What an optimal P, Q and G certificate looks like

Example 1: 1,1,1-trifluoroethane, in 6-31G

1,1,1-trifluoroethane (C₂H₃F₃, SMILES CC(F)(F)F, with its heavy atoms numbered from the left). Its nuclei are fixed at these points, in Å:
C1 0 1.487 0
C2 0 −0.02 0
F3 −0.621 −0.531 −1.075
F4 −0.621 −0.531 1.075
F5 1.241 −0.531 0
H6 0.514 1.842 0.89
H7 0.514 1.842 −0.89
H8 −1.027 1.842 0
We keep 32 electrons in 46 localized RHF/6-31G orbitals, and freeze 10 core electrons. Filled in Hartree–Fock: 1 = σ(C1–C2), 2 = σ(C1–H6), 3 = σ(C1–H7), 4 = σ(C1–H8), 5 = σ(C2–F3), 6 = σ(C2–F4), 7 = σ(C2–F5), 8 = s(F3), 9 = p(F3), 10 = p′(F3), 11 = s(F4), 12 = p(F4), 13 = p′(F4), 14 = s(F5), 15 = pz(F5), 16 = p(F5). Empty: 17 = σ*(C1–C2), 18 = σ*(C1–H6), 19 = σ*(C1–H7), 20 = σ*(C1–H8), 21 = σ*(C2–F3), 22 = σ*(C2–F4), 23 = σ*(C2–F5). Outer (empty, and beyond the valence shells): 24–27 = s, px, py, pz on C1; 28–31 = s, px, py, pz on C2; 32–35 = s, px, py, pz on F3; 36–39 = s, px, py, pz on F4; 40–43 = s, px, py, pz on F5; 44 = s on H6; 45 = s on H7; 46 = s on H8.

H is the Hamiltonian in these orbitals, defined by its integrals rounded to doubles, and E₀ is its lowest singlet energy, in this finite basis and not the continuum. Energies are in millihartree, measured from the Hartree–Fock energy, rounded to −375.69412 hartree. Hartree–Fock means the solution that our iterations reach, which need not be the lowest. Bounds are proved, rounding errors included, and other numbers are only computed. The bounds are rounded outwards, and the windows between them come from the printed numbers. A solve can stop short of its optimum, usually by under 0.1 millihartree, so two solves of the same program can differ slightly.

A lower bound L comes from a semidefinite program that writes H − L as a sum of squares, plus terms that vanish at this electron number and spin. The P, Q and G conditions supply the squares O†O in which O is a sum of terms a_p a_q (P), of terms a†_p a†_q (Q), or of terms a†_p a_q and a constant (G).

An upper bound comes from a trial state, for which we try two or more choices of orbitals and starting point, suggested by a rough solve of a larger program that also has squares of cubic operators, and keep the most promising. Apart from the bound, we compute the state's second-order perturbation correction, from a random sample of its terms if there are too many to sum.

A selected-CI trial state of about 1 million determinants in localized orbitals gives E₀ ≤ −540.3, and second-order perturbation theory would lower its energy by 21.9. P, Q and G give E₀ ≥ −708.4, so the window between the bounds is 168.1 wide.

Each condition splits into blocks by the spin of O. Singlet P has the terms b(p,q) = (a_p↑ a_q↓ + a_q↑ a_p↓)/√2 and b(p,p) = a_p↑ a_p↓, and singlet Q has their adjoints. Singlet G has e(p,q) = (a†_p↑ a_q↑ + a†_p↓ a_q↓)/√2. For a triplet block we show one spin component, which carries the weight of all three. Every term of G has its Hartree–Fock mean subtracted. A block's weight is the sum of its squared coefficients, its rank counts its orthogonal squares that weigh over 1 millihartree, and its slack is the mean of its squares in the trial state. The slacks add up to the window, apart from rounding. A spin multiplet of squares counts once in the rank, and in full in the weight.
block | rank | weight | slack
singlet P | 402 | 19000 | 11.56
triplet P | 287 | 52000 | 15.63
singlet Q | 63 | 6100 | 9.93
triplet Q | 23 | 2500 | 3.55
singlet G | 464 | 78000 | 102.48
triplet G | 288 | 29000 | 24.89

Let Z be a block's Gram matrix, so that its squares sum to Σ Z_AB A†B over its terms A and B. A term's weight is Z_AA. Completing the square on A splits off Z_AA O†O, with O = Σ_B (Z_AB/Z_AA) B. The bound is tight only if O nearly annihilates the ground state. If Hartree–Fock dominates that state, O is built mostly of terms that annihilate Hartree–Fock, and uses the other terms X to cancel what correlation leaves. If X is nearly orthogonal to the rest of those, its best coefficient is about −Σ_B c_B ⟨X†B⟩/⟨X†X⟩, where the c_B are the coefficients of the terms that annihilate Hartree–Fock. Below, means are in the trial state, in thousandths.

Singlet P. Here are some of its heaviest terms.
term | orbitals | weight
b(45,45) | outer s(H7) | 270
b(45,19) | outer s(H7) and σ*(C1–H7) | 230
b(40,40) | outer s(F5) | 200
b(41,40) | outer px(F5) and outer s(F5) | 170
b(35,32) | outer pz(F3) and outer s(F3) | 160
b(34,32) | outer py(F3) and outer s(F3) | 160
b(33,32) | outer px(F3) and outer s(F3) | 160
b(43,40) | outer pz(F5) and outer s(F5) | 160

Complete the square on b(45,45). The largest term of O that doesn't annihilate Hartree–Fock is X = b(3,3), for σ(C1–H7), with ⟨X†X⟩ = 983. The largest that do are these.
term B | orbitals | coefficient | ⟨B†B⟩ | ⟨X†B⟩
b(45,45) | outer s(H7) | 1.00 | 0.60 | −24
b(19,19) | σ*(C1–H7) | 0.40 | 7.0 | −81
b(45,19) | outer s(H7) and σ*(C1–H7) | 0.34 | 0.080 | −8
b(45,3) | outer s(H7) and σ(C1–H7) | −0.30 | 0.40 | 2
b(19,3) | σ*(C1–H7) and σ(C1–H7) | −0.29 | 3.8 | −3
b(24,19) | outer s(C1) and σ*(C1–H7) | 0.17 | 0.042 | 2
These suggest −(−1.00·24 − 0.40·81 − 0.34·8 − 0.30·2 + 0.29·3 + 0.17·2)/983 = 0.060 for the coefficient of X, and the certificate has 0.081.
With only the terms that annihilate Hartree–Fock, ⟨O†O⟩ would be 4.0. With all its terms it is 0.56.

Complete the square on b(35,32). The largest term of O that doesn't annihilate Hartree–Fock is X = b(8,8), for s(F3), with ⟨X†X⟩ = 990. The largest that do are these.
term B | orbitals | coefficient | ⟨B†B⟩ | ⟨X†B⟩
b(35,32) | outer pz(F3) and outer s(F3) | 1.00 | 0.78 | 17
b(35,21) | outer pz(F3) and σ*(C2–F3) | 0.26 | 0.81 | −3
b(34,34) | outer py(F3) | −0.12 | 1.6 | −9
b(32,21) | outer s(F3) and σ*(C2–F3) | 0.12 | 0.54 | 6
b(33,33) | outer px(F3) | −0.11 | 1.5 | −9
b(35,35) | outer pz(F3) | −0.10 | 0.94 | −13
b(32,9) | outer s(F3) and p(F3) | −0.08 | 2.1 | 0
These suggest −(1.00·17 − 0.26·3 + 0.12·9 + 0.12·6 + 0.11·9 + 0.10·13)/990 = −0.021 for the coefficient of X, and the certificate has −0.031.
With only the terms that annihilate Hartree–Fock, ⟨O†O⟩ would be 1.3. With all its terms it is 0.71.

Triplet P. Here are some of its heaviest terms.
term | orbitals | weight
a43↑ a15↑ | outer pz(F5) and pz(F5) | 1200
a44↑ a2↑ | outer s(H6) and σ(C1–H6) | 1200
a38↑ a13↑ | outer py(F4) and p′(F4) | 1100
a37↑ a12↑ | outer px(F4) and p(F4) | 990
a36↑ a11↑ | outer s(F4) and s(F4) | 940
a40↑ a16↑ | outer s(F5) and p(F5) | 790
a32↑ a9↑ | outer s(F3) and p(F3) | 790
a20↑ a4↑ | σ*(C1–H8) and σ(C1–H8) | 580

Complete the square on a43↑ a15↑. Its largest terms are these.
term B | orbitals | coefficient | ⟨B†B⟩
a43↑ a15↑ | outer pz(F5) and pz(F5) | 1.00 | 0.46
a40↑ a14↑ | outer s(F5) and s(F5) | 0.68 | 0.66
a42↑ a16↑ | outer py(F5) and p(F5) | 0.43 | 0.78
a40↑ a7↑ | outer s(F5) and σ(C2–F5) | 0.28 | 2.7
a41↑ a7↑ | outer px(F5) and σ(C2–F5) | −0.27 | 2.2
a41↑ a14↑ | outer px(F5) and s(F5) | 0.21 | 2.1
a41↑ a16↑ | outer px(F5) and p(F5) | 0.19 | 2.4
With only the terms that annihilate Hartree–Fock, ⟨O†O⟩ would be 0.26. With all its terms it is 0.28.

Complete the square on a20↑ a4↑. Its largest terms are these.
term B | orbitals | coefficient | ⟨B†B⟩
a20↑ a4↑ | σ*(C1–H8) and σ(C1–H8) | 1.00 | 1.1
a46↑ a4↑ | outer s(H8) and σ(C1–H8) | 0.94 | 0.058
a18↑ a2↑ | σ*(C1–H6) and σ(C1–H6) | 0.24 | 1.1
a19↑ a3↑ | σ*(C1–H7) and σ(C1–H7) | 0.24 | 1.1
a25↑ a4↑ | outer px(C1) and σ(C1–H8) | 0.21 | 0.77
With only the terms that annihilate Hartree–Fock, ⟨O†O⟩ would be 0.58. With all its terms it is 0.61.

Singlet Q. Here are some of its heaviest terms.
term | orbitals | weight
b(14,14)† | s(F5) | 390
b(4,4)† | σ(C1–H8) | 230
b(1,1)† | σ(C1–C2) | 190
b(12,11)† | p(F4) and s(F4) | 180
b(10,8)† | p′(F3) and s(F3) | 180
b(15,15)† | pz(F5) | 180
b(16,16)† | p(F5) | 180
b(7,7)† | σ(C2–F5) | 170

Complete the square on b(14,14)†. The largest term of O that doesn't annihilate Hartree–Fock is X = b(23,23)†, for σ*(C2–F5), with ⟨X†X⟩ = 976. The largest that do are these.
term B | orbitals | coefficient | ⟨B†B⟩ | ⟨X†B⟩
b(14,14)† | s(F5) | 1.00 | 1.7 | −14
b(16,16)† | p(F5) | 0.39 | 2.6 | −11
b(15,15)† | pz(F5) | 0.39 | 2.7 | −11
b(7,7)† | σ(C2–F5) | 0.27 | 6.2 | −68
b(23,7)† | σ*(C2–F5) and σ(C2–F5) | −0.16 | 10.7 | −5
b(40,14)† | outer s(F5) and s(F5) | −0.07 | 6.4 | 0
These suggest −(−1.00·14 − 0.39·11 − 0.39·11 − 0.27·68 + 0.16·5)/976 = 0.041 for the coefficient of X, and the certificate has 0.061.
With only the terms that annihilate Hartree–Fock, ⟨O†O⟩ would be 6.2. With all its terms it is 2.1.

Triplet Q. Here are some of its heaviest terms.
term | orbitals | weight
a†23↑ a†7↑ | σ*(C2–F5) and σ(C2–F5) | 350
a†10↑ a†9↑ | p′(F3) and p(F3) | 100
a†22↑ a†11↑ | σ*(C2–F4) and s(F4) | 35
a†36↑ a†11↑ | outer s(F4) and s(F4) | 27
a†17↑ a†1↑ | σ*(C1–C2) and σ(C1–C2) | 26
a†43↑ a†15↑ | outer pz(F5) and pz(F5) | 18
a†12↑ a†6↑ | p(F4) and σ(C2–F4) | 18
a†15↑ a†7↑ | pz(F5) and σ(C2–F5) | 18

Complete the square on a†23↑ a†7↑. The largest term of O that doesn't annihilate Hartree–Fock is X = a†41↑ a†23↑, for outer px(F5) and σ*(C2–F5), with ⟨X†X⟩ = 981. The largest that do are these.
term B | orbitals | coefficient | ⟨B†B⟩ | ⟨X†B⟩
a†23↑ a†7↑ | σ*(C2–F5) and σ(C2–F5) | 1.00 | 3.0 | 6
a†40↑ a†14↑ | outer s(F5) and s(F5) | 0.28 | 3.5 | 0
a†23↑ a†14↑ | σ*(C2–F5) and s(F5) | 0.25 | 4.5 | −1
a†43↑ a†15↑ | outer pz(F5) and pz(F5) | 0.22 | 2.9 | 0
a†42↑ a†16↑ | outer py(F5) and p(F5) | 0.21 | 3.2 | 0
a†40↑ a†7↑ | outer s(F5) and σ(C2–F5) | 0.18 | 12.7 | 0
a†22↑ a†15↑ | σ*(C2–F4) and pz(F5) | 0.18 | 7.4 | 0
a†21↑ a†15↑ | σ*(C2–F3) and pz(F5) | −0.18 | 7.4 | 0
These suggest −(1.00·6 − 0.25·1)/981 = −0.006 for the coefficient of X, and the certificate has −0.007.
With only the terms that annihilate Hartree–Fock, ⟨O†O⟩ would be 1.9. With all its terms it is 1.9.

Singlet G. Here are some of its heaviest terms.
term | orbitals | weight
e(15,43) | outer pz(F5) → pz(F5) | 940
e(8,32) | outer s(F3) → s(F3) | 890
e(13,38) | outer py(F4) → p′(F4) | 860
e(12,37) | outer px(F4) → p(F4) | 770
e(7,23) | σ*(C2–F5) → σ(C2–F5) | 760
e(2,44) | outer s(H6) → σ(C1–H6) | 650
e(1,17) | σ*(C1–C2) → σ(C1–C2) | 630
e(8,8) | s(F3) | 620

Complete the square on e(15,43). The largest term of O that doesn't annihilate Hartree–Fock is X = e(43,15), for pz(F5) → outer pz(F5), with ⟨X†X⟩ = 994. The largest that do are these.
term B | orbitals | coefficient | ⟨B†B⟩ | ⟨X†B⟩
e(15,43) | outer pz(F5) → pz(F5) | 1.00 | 8.8 | −40
e(14,40) | outer s(F5) → s(F5) | 0.53 | 3.8 | −31
e(16,42) | outer py(F5) → p(F5) | 0.44 | 7.7 | −45
e(7,41) | outer px(F5) → σ(C2–F5) | −0.28 | 2.0 | 23
e(15,15) | pz(F5) | −0.27 | 11.2 | −1
e(7,23) | σ*(C2–F5) → σ(C2–F5) | 0.27 | 13.8 | −40
These suggest −(−1.00·40 − 0.53·31 − 0.44·45 − 0.28·23 + 0.27·1 − 0.27·40)/994 = 0.094 for the coefficient of X, and the certificate has 0.123.
With only the terms that annihilate Hartree–Fock, ⟨O†O⟩ would be 54.4. With all its terms it is 3.1.

Complete the square on e(13,38). The largest term of O that doesn't annihilate Hartree–Fock is X = e(38,13), for p′(F4) → outer py(F4), with ⟨X†X⟩ = 994. The largest that do are these.
term B | orbitals | coefficient | ⟨B†B⟩ | ⟨X†B⟩
e(13,38) | outer py(F4) → p′(F4) | 1.00 | 7.6 | −35
e(11,36) | outer s(F4) → s(F4) | 0.54 | 3.8 | −29
e(12,37) | outer px(F4) → p(F4) | 0.41 | 6.6 | −39
e(13,13) | p′(F4) | −0.28 | 10.5 | −1
e(6,22) | σ*(C2–F4) → σ(C2–F4) | 0.27 | 13.8 | −38
e(12,12) | p(F4) | −0.27 | 11.0 | 1
e(11,11) | s(F4) | −0.26 | 7.4 | 0
e(13,39) | outer pz(F4) → p′(F4) | 0.25 | 1.1 | −11
These suggest −(−1.00·35 − 0.54·29 − 0.41·39 + 0.28·1 − 0.27·38 − 0.27·1 − 0.25·11)/994 = 0.080 for the coefficient of X, and the certificate has 0.115.
With only the terms that annihilate Hartree–Fock, ⟨O†O⟩ would be 55.6. With all its terms it is 3.5.

Triplet G. Here are some of its heaviest terms.
term | orbitals | weight
a†2↓ a44↑ | outer s(H6) → σ(C1–H6) | 600
a†15↓ a43↑ | outer pz(F5) → pz(F5) | 370
a†13↓ a38↑ | outer py(F4) → p′(F4) | 340
a†8↓ a8↑ | s(F3) | 310
a†14↓ a14↑ | s(F5) | 310
a†9↓ a33↑ | outer px(F3) → p(F3) | 300
a†7↓ a23↑ | σ*(C2–F5) → σ(C2–F5) | 280
a†11↓ a36↑ | outer s(F4) → s(F4) | 280

Complete the square on a†2↓ a44↑. The largest term of O that doesn't annihilate Hartree–Fock is X = a†18↓ a2↑, for σ(C1–H6) → σ*(C1–H6), with ⟨X†X⟩ = 985. The largest that do are these.
term B | orbitals | coefficient | ⟨B†B⟩ | ⟨X†B⟩
a†2↓ a44↑ | outer s(H6) → σ(C1–H6) | 1.00 | 0.77 | 6
a†2↓ a18↑ | σ*(C1–H6) → σ(C1–H6) | 0.40 | 7.3 | 81
a†2↓ a24↑ | outer s(C1) → σ(C1–H6) | 0.22 | 0.11 | −2
a†18↓ a44↑ | outer s(H6) → σ*(C1–H6) | 0.13 | 0.95 | 1
a†2↓ a28↑ | outer s(C2) → σ(C1–H6) | −0.11 | 0.034 | 1
a†44↓ a44↑ | outer s(H6) | −0.09 | 0.39 | 0
a†2↓ a31↑ | outer pz(C2) → σ(C1–H6) | −0.07 | 0.048 | −1
These suggest −(1.00·6 + 0.40·81 − 0.22·2 + 0.13·1 − 0.11·1 + 0.07·1)/985 = −0.039 for the coefficient of X, and the certificate has −0.045.
With only the terms that annihilate Hartree–Fock, ⟨O†O⟩ would be 2.4. With all its terms it is 0.26.

Complete the square on a†15↓ a43↑. The largest term of O that doesn't annihilate Hartree–Fock is X = a†43↓ a15↑, for pz(F5) → outer pz(F5), with ⟨X†X⟩ = 988. The largest that do are these.
term B | orbitals | coefficient | ⟨B†B⟩ | ⟨X†B⟩
a†15↓ a43↑ | outer pz(F5) → pz(F5) | 1.00 | 2.2 | 40
a†14↓ a40↑ | outer s(F5) → s(F5) | 0.68 | 0.87 | 9
a†16↓ a42↑ | outer py(F5) → p(F5) | 0.68 | 1.9 | 6
a†7↓ a41↑ | outer px(F5) → σ(C2–F5) | −0.49 | 0.65 | −3
a†7↓ a40↑ | outer s(F5) → σ(C2–F5) | 0.39 | 0.40 | 2
a†14↓ a41↑ | outer px(F5) → s(F5) | 0.31 | 0.80 | 4
These suggest −(1.00·40 + 0.68·9 + 0.68·6 + 0.49·3 + 0.39·2 + 0.31·4)/988 = −0.054 for the coefficient of X, and the certificate has −0.082.
With only the terms that annihilate Hartree–Fock, ⟨O†O⟩ would be 12.2. With all its terms it is 2.2.

Example 2: ethanethiol with its C1–H6 bond stretched to 1.80 Å, in 6-31G

The definitions and methods carry over from above, with every symbol now referring to this example.

Ethanethiol (C₂H₆S, SMILES CCS, with its heavy atoms numbered from the left), with its C1–H6 bond stretched from 1.09 to 1.80 Å. Its nuclei are fixed at these points, in Å:
C1 0.069 0.345 −1.617
C2 −0.073 −0.673 −0.503
S 0.093 0.086 1.153
H4 1.021 0.864 −1.537
H5 0.024 −0.155 −2.583
H6 −1.255 1.562 −1.541
H7 0.723 −1.416 −0.545
H8 −1.037 −1.182 −0.542
H9 −0.931 0.927 1.024
We keep 20 electrons in 36 localized RHF/6-31G orbitals, and freeze 14 core electrons. Filled in Hartree–Fock: 1 = σ(C1–C2), 2 = σ(C1–H4), 3 = σ(C1–H5), 4 = σ(C1–H6), 5 = σ(C2–S), 6 = σ(C2–H7), 7 = σ(C2–H8), 8 = sp(S), 9 = p(S), 10 = σ(S–H9). Empty: 11 = σ*(C1–C2), 12 = σ*(C1–H4), 13 = σ*(C1–H5), 14 = σ*(C1–H6), 15 = σ*(C2–S), 16 = σ*(C2–H7), 17 = σ*(C2–H8), 18 = σ*(S–H9). Outer (empty, and beyond the valence shells): 19–22 = s, px, py, pz on C1; 23–26 = s, px, py, pz on C2; 27–30 = s, px, py, pz on S; 31 = s on H4; 32 = s on H5; 33 = s on H6; 34 = s on H7; 35 = s on H8; 36 = s on H9.

Energies are in millihartree, measured from the Hartree–Fock energy, rounded to −476.55158 hartree.

A selected-CI trial state of about 1 million determinants in localized orbitals gives E₀ ≤ −301.8, and second-order perturbation theory would lower its energy by 6.0. P, Q and G give E₀ ≥ −408.2, so the window between the bounds is 106.4 wide.

block | rank | weight | slack
singlet P | 334 | 18000 | 10.17
triplet P | 246 | 33000 | 10.44
singlet Q | 30 | 2300 | 7.33
triplet Q | 3 | 130 | 0.35
singlet G | 261 | 35000 | 59.72
triplet G | 152 | 18000 | 18.35

Singlet P. Here are some of its heaviest terms.
term | orbitals | weight
b(33,33) | outer s(H6) | 530
b(36,36) | outer s(H9) | 360
b(33,14) | outer s(H6) and σ*(C1–H6) | 340
b(36,18) | outer s(H9) and σ*(S–H9) | 290
b(33,4) | outer s(H6) and σ(C1–H6) | 290
b(34,34) | outer s(H7) | 280
b(32,32) | outer s(H5) | 280
b(35,35) | outer s(H8) | 270

Complete the square on b(33,33). The largest term of O that doesn't annihilate Hartree–Fock is X = b(4,4), for σ(C1–H6), with ⟨X†X⟩ = 928. The largest that do are these.
term B | orbitals | coefficient | ⟨B†B⟩ | ⟨X†B⟩
b(33,33) | outer s(H6) | 1.00 | 0.31 | −17
b(33,14) | outer s(H6) and σ*(C1–H6) | 0.57 | 0.044 | 1
b(33,4) | outer s(H6) and σ(C1–H6) | −0.56 | 0.88 | −22
b(14,14) | σ*(C1–H6) | 0.23 | 54.3 | −222
b(14,4) | σ*(C1–H6) and σ(C1–H6) | −0.23 | 8.0 | 27
b(19,14) | outer s(C1) and σ*(C1–H6) | 0.07 | 0.18 | −7
b(33,16) | outer s(H6) and σ*(C2–H7) | −0.07 | 0.018 | 2
b(33,20) | outer s(H6) and outer px(C1) | −0.06 | 0.0040 | 1
These suggest −(−1.00·17 + 0.57·1 + 0.56·22 − 0.23·222 − 0.23·27 − 0.07·7 − 0.07·2 − 0.06·1)/928 = 0.067 for the coefficient of X, and the certificate has 0.073.
With only the terms that annihilate Hartree–Fock, ⟨O†O⟩ would be 4.3. With all its terms it is 0.07.

Complete the square on b(36,36). The largest term of O that doesn't annihilate Hartree–Fock is X = b(10,10), for σ(S–H9), with ⟨X†X⟩ = 981. The largest that do are these.
term B | orbitals | coefficient | ⟨B†B⟩ | ⟨X†B⟩
b(36,36) | outer s(H9) | 1.00 | 0.55 | −22
b(36,18) | outer s(H9) and σ*(S–H9) | 0.49 | 0.28 | −14
b(36,10) | outer s(H9) and σ(S–H9) | −0.36 | 0.47 | −4
b(18,18) | σ*(S–H9) | 0.33 | 11.9 | −94
b(18,10) | σ*(S–H9) and σ(S–H9) | −0.24 | 5.9 | −2
These suggest −(−1.00·22 − 0.49·14 + 0.36·4 − 0.33·94 + 0.24·2)/981 = 0.059 for the coefficient of X, and the certificate has 0.072.
With only the terms that annihilate Hartree–Fock, ⟨O†O⟩ would be 4.1. With all its terms it is 0.25.

Triplet P. Here are some of its heaviest terms.
term | orbitals | weight
a32↑ a3↑ | outer s(H5) and σ(C1–H5) | 1200
a31↑ a2↑ | outer s(H4) and σ(C1–H4) | 1200
a35↑ a7↑ | outer s(H8) and σ(C2–H8) | 1200
a34↑ a6↑ | outer s(H7) and σ(C2–H7) | 1200
a33↑ a4↑ | outer s(H6) and σ(C1–H6) | 1100
a36↑ a10↑ | outer s(H9) and σ(S–H9) | 1000
a12↑ a2↑ | σ*(C1–H4) and σ(C1–H4) | 630
a17↑ a7↑ | σ*(C2–H8) and σ(C2–H8) | 620

Complete the square on a32↑ a3↑. Its largest terms are these.
term B | orbitals | coefficient | ⟨B†B⟩
a32↑ a3↑ | outer s(H5) and σ(C1–H5) | 1.00 | 0.10
a13↑ a3↑ | σ*(C1–H5) and σ(C1–H5) | 0.44 | 1.6
a32↑ a4↑ | outer s(H5) and σ(C1–H6) | −0.13 | 1.1
a32↑ a2↑ | outer s(H5) and σ(C1–H4) | −0.09 | 1.2
a32↑ a1↑ | outer s(H5) and σ(C1–C2) | −0.08 | 1.2
a32↑ a5↑ | outer s(H5) and σ(C2–S) | 0.08 | 1.3
a26↑ a3↑ | outer pz(C2) and σ(C1–H5) | 0.06 | 1.8
With only the terms that annihilate Hartree–Fock, ⟨O†O⟩ would be 0.18. With all its terms it is 0.18.

Complete the square on a35↑ a7↑. Its largest terms are these.
term B | orbitals | coefficient | ⟨B†B⟩
a35↑ a7↑ | outer s(H8) and σ(C2–H8) | 1.00 | 0.10
a17↑ a7↑ | σ*(C2–H8) and σ(C2–H8) | 0.45 | 1.5
a35↑ a9↑ | outer s(H8) and p(S) | 0.11 | 1.2
a35↑ a5↑ | outer s(H8) and σ(C2–S) | −0.09 | 1.1
a23↑ a7↑ | outer s(C2) and σ(C2–H8) | 0.08 | 0.58
a35↑ a6↑ | outer s(H8) and σ(C2–H7) | −0.07 | 1.2
a35↑ a1↑ | outer s(H8) and σ(C1–C2) | −0.07 | 1.2
a20↑ a7↑ | outer px(C1) and σ(C2–H8) | 0.07 | 1.9
With only the terms that annihilate Hartree–Fock, ⟨O†O⟩ would be 0.20. With all its terms it is 0.21.

Singlet Q. Here are some of its heaviest terms.
term | orbitals | weight
b(8,8)† | sp(S) | 270
b(6,6)† | σ(C2–H7) | 210
b(7,7)† | σ(C2–H8) | 210
b(2,2)† | σ(C1–H4) | 210
b(10,10)† | σ(S–H9) | 170
b(1,1)† | σ(C1–C2) | 140
b(9,8)† | p(S) and sp(S) | 130
b(5,5)† | σ(C2–S) | 110

Complete the square on b(8,8)†. The largest term of O that doesn't annihilate Hartree–Fock is X = b(18,18)†, for σ*(S–H9), with ⟨X†X⟩ = 982. The largest that do are these.
term B | orbitals | coefficient | ⟨B†B⟩ | ⟨X†B⟩
b(8,8)† | sp(S) | 1.00 | 4.2 | −30
b(9,9)† | p(S) | 0.25 | 3.5 | −14
b(10,10)† | σ(S–H9) | 0.22 | 10.4 | −94
b(18,10)† | σ*(S–H9) and σ(S–H9) | 0.15 | 5.5 | 2
b(15,5)† | σ*(C2–S) and σ(C2–S) | −0.13 | 12.5 | 0
b(10,8)† | σ(S–H9) and sp(S) | 0.13 | 2.4 | 35
b(5,5)† | σ(C2–S) | 0.13 | 9.5 | −6
These suggest −(−1.00·30 − 0.25·14 − 0.22·94 + 0.15·2 + 0.13·35 − 0.13·6)/982 = 0.051 for the coefficient of X, and the certificate has 0.075.
With only the terms that annihilate Hartree–Fock, ⟨O†O⟩ would be 8.3. With all its terms it is 3.6.

Triplet Q. Here are some of its heaviest terms.
term | orbitals | weight
a†15↑ a†5↑ | σ*(C2–S) and σ(C2–S) | 51
a†18↑ a†10↑ | σ*(S–H9) and σ(S–H9) | 40
a†15↑ a†8↑ | σ*(C2–S) and sp(S) | 12

Complete the square on a†15↑ a†5↑. Its largest terms are these.
term B | orbitals | coefficient | ⟨B†B⟩
a†15↑ a†5↑ | σ*(C2–S) and σ(C2–S) | 1.00 | 4.6
a†18↑ a†10↑ | σ*(S–H9) and σ(S–H9) | −0.86 | 2.9
a†15↑ a†8↑ | σ*(C2–S) and sp(S) | 0.48 | 6.7
a†15↑ a†10↑ | σ*(C2–S) and σ(S–H9) | 0.27 | 13.8
a†11↑ a†1↑ | σ*(C1–C2) and σ(C1–C2) | −0.19 | 5.4
a†17↑ a†7↑ | σ*(C2–H8) and σ(C2–H8) | 0.17 | 4.5
a†30↑ a†8↑ | outer pz(S) and sp(S) | −0.16 | 8.3
a†16↑ a†6↑ | σ*(C2–H7) and σ(C2–H7) | 0.15 | 4.8
With only the terms that annihilate Hartree–Fock, ⟨O†O⟩ would be 6.1. With all its terms it is 6.2.

Singlet G. Here are some of its heaviest terms.
term | orbitals | weight
e(7,35) | outer s(H8) → σ(C2–H8) | 650
e(3,32) | outer s(H5) → σ(C1–H5) | 640
e(6,34) | outer s(H7) → σ(C2–H7) | 640
e(2,31) | outer s(H4) → σ(C1–H4) | 630
e(1,11) | σ*(C1–C2) → σ(C1–C2) | 600
e(7,17) | σ*(C2–H8) → σ(C2–H8) | 580
e(2,12) | σ*(C1–H4) → σ(C1–H4) | 570
e(6,16) | σ*(C2–H7) → σ(C2–H7) | 560

Complete the square on e(7,35). The largest term of O that doesn't annihilate Hartree–Fock is X = e(17,7), for σ(C2–H8) → σ*(C2–H8), with ⟨X†X⟩ = 986. The largest that do are these.
term B | orbitals | coefficient | ⟨B†B⟩ | ⟨X†B⟩
e(7,35) | outer s(H8) → σ(C2–H8) | 1.00 | 1.4 | −6
e(7,17) | σ*(C2–H8) → σ(C2–H8) | 0.35 | 11.6 | −82
e(7,7) | σ(C2–H8) | −0.20 | 23.0 | 4
e(17,17) | σ*(C2–H8) | −0.17 | 18.6 | −4
e(35,35) | outer s(H8) | −0.11 | 1.9 | 0
These suggest −(−1.00·6 − 0.35·82 − 0.20·4 + 0.17·4)/986 = 0.035 for the coefficient of X, and the certificate has 0.041.
With only the terms that annihilate Hartree–Fock, ⟨O†O⟩ would be 3.0. With all its terms it is 0.58.

Complete the square on e(2,12). The largest term of O that doesn't annihilate Hartree–Fock is X = e(12,2), for σ(C1–H4) → σ*(C1–H4), with ⟨X†X⟩ = 986. The largest that do are these.
term B | orbitals | coefficient | ⟨B†B⟩ | ⟨X†B⟩
e(2,12) | σ*(C1–H4) → σ(C1–H4) | 1.00 | 11.3 | −82
e(2,31) | outer s(H4) → σ(C1–H4) | 0.38 | 1.5 | −6
e(2,19) | outer s(C1) → σ(C1–H4) | −0.23 | 0.36 | 3
e(31,31) | outer s(H4) | −0.23 | 2.0 | 0
e(2,20) | outer px(C1) → σ(C1–H4) | −0.22 | 1.1 | 4
e(2,21) | outer py(C1) → σ(C1–H4) | −0.21 | 0.89 | 5
e(3,13) | σ*(C1–H5) → σ(C1–H5) | 0.18 | 11.3 | −24
These suggest −(−1.00·82 − 0.38·6 − 0.23·3 − 0.22·4 − 0.21·5 − 0.18·24)/986 = 0.093 for the coefficient of X, and the certificate has 0.138.
With only the terms that annihilate Hartree–Fock, ⟨O†O⟩ would be 32.8. With all its terms it is 2.6.

Triplet G. Here are some of its heaviest terms.
term | orbitals | weight
a†10↓ a36↑ | outer s(H9) → σ(S–H9) | 730
a†2↓ a31↑ | outer s(H4) → σ(C1–H4) | 630
a†3↓ a32↑ | outer s(H5) → σ(C1–H5) | 610
a†4↓ a33↑ | outer s(H6) → σ(C1–H6) | 600
a†7↓ a35↑ | outer s(H8) → σ(C2–H8) | 590
a†3↓ a13↑ | σ*(C1–H5) → σ(C1–H5) | 290
a†2↓ a12↑ | σ*(C1–H4) → σ(C1–H4) | 280
a†6↓ a16↑ | σ*(C2–H7) → σ(C2–H7) | 250

Complete the square on a†10↓ a36↑. The largest term of O that doesn't annihilate Hartree–Fock is X = a†18↓ a10↑, for σ(S–H9) → σ*(S–H9), with ⟨X†X⟩ = 981. The largest that do are these.
term B | orbitals | coefficient | ⟨B†B⟩ | ⟨X†B⟩
a†10↓ a36↑ | outer s(H9) → σ(S–H9) | 1.00 | 0.74 | 10
a†10↓ a18↑ | σ*(S–H9) → σ(S–H9) | 0.25 | 10.4 | 94
a†36↓ a36↑ | outer s(H9) | −0.13 | 0.49 | 0
a†18↓ a36↑ | outer s(H9) → σ*(S–H9) | 0.08 | 0.89 | −3
a†28↓ a36↑ | outer s(H9) → outer px(S) | 0.07 | 0.99 | 0
a†8↓ a36↑ | outer s(H9) → sp(S) | −0.07 | 0.070 | −1
a†18↓ a18↑ | σ*(S–H9) | 0.06 | 3.2 | −2
a†29↓ a36↑ | outer s(H9) → outer py(S) | −0.06 | 0.99 | 0
These suggest −(1.00·10 + 0.25·94 − 0.08·3 + 0.07·1 − 0.06·2)/981 = −0.034 for the coefficient of X, and the certificate has −0.036.
With only the terms that annihilate Hartree–Fock, ⟨O†O⟩ would be 1.9. With all its terms it is 0.14.

Complete the square on a†4↓ a33↑. The largest term of O that doesn't annihilate Hartree–Fock is X = a†14↓ a4↑, for σ(C1–H6) → σ*(C1–H6), with ⟨X†X⟩ = 931. The largest that do are these.
term B | orbitals | coefficient | ⟨B†B⟩ | ⟨X†B⟩
a†4↓ a33↑ | outer s(H6) → σ(C1–H6) | 1.00 | 0.35 | −1
a†33↓ a33↑ | outer s(H6) | −0.40 | 0.51 | 0
a†14↓ a33↑ | outer s(H6) → σ*(C1–H6) | −0.25 | 0.80 | −15
a†4↓ a14↑ | σ*(C1–H6) → σ(C1–H6) | 0.19 | 55.7 | 222
a†4↓ a4↑ | σ(C1–H6) | 0.07 | 7.8 | −19
These suggest −(−1.00·1 + 0.25·15 + 0.19·222 − 0.07·19)/931 = −0.047 for the coefficient of X, and the certificate has −0.045.
With only the terms that annihilate Hartree–Fock, ⟨O†O⟩ would be 2.7. With all its terms it is 0.09.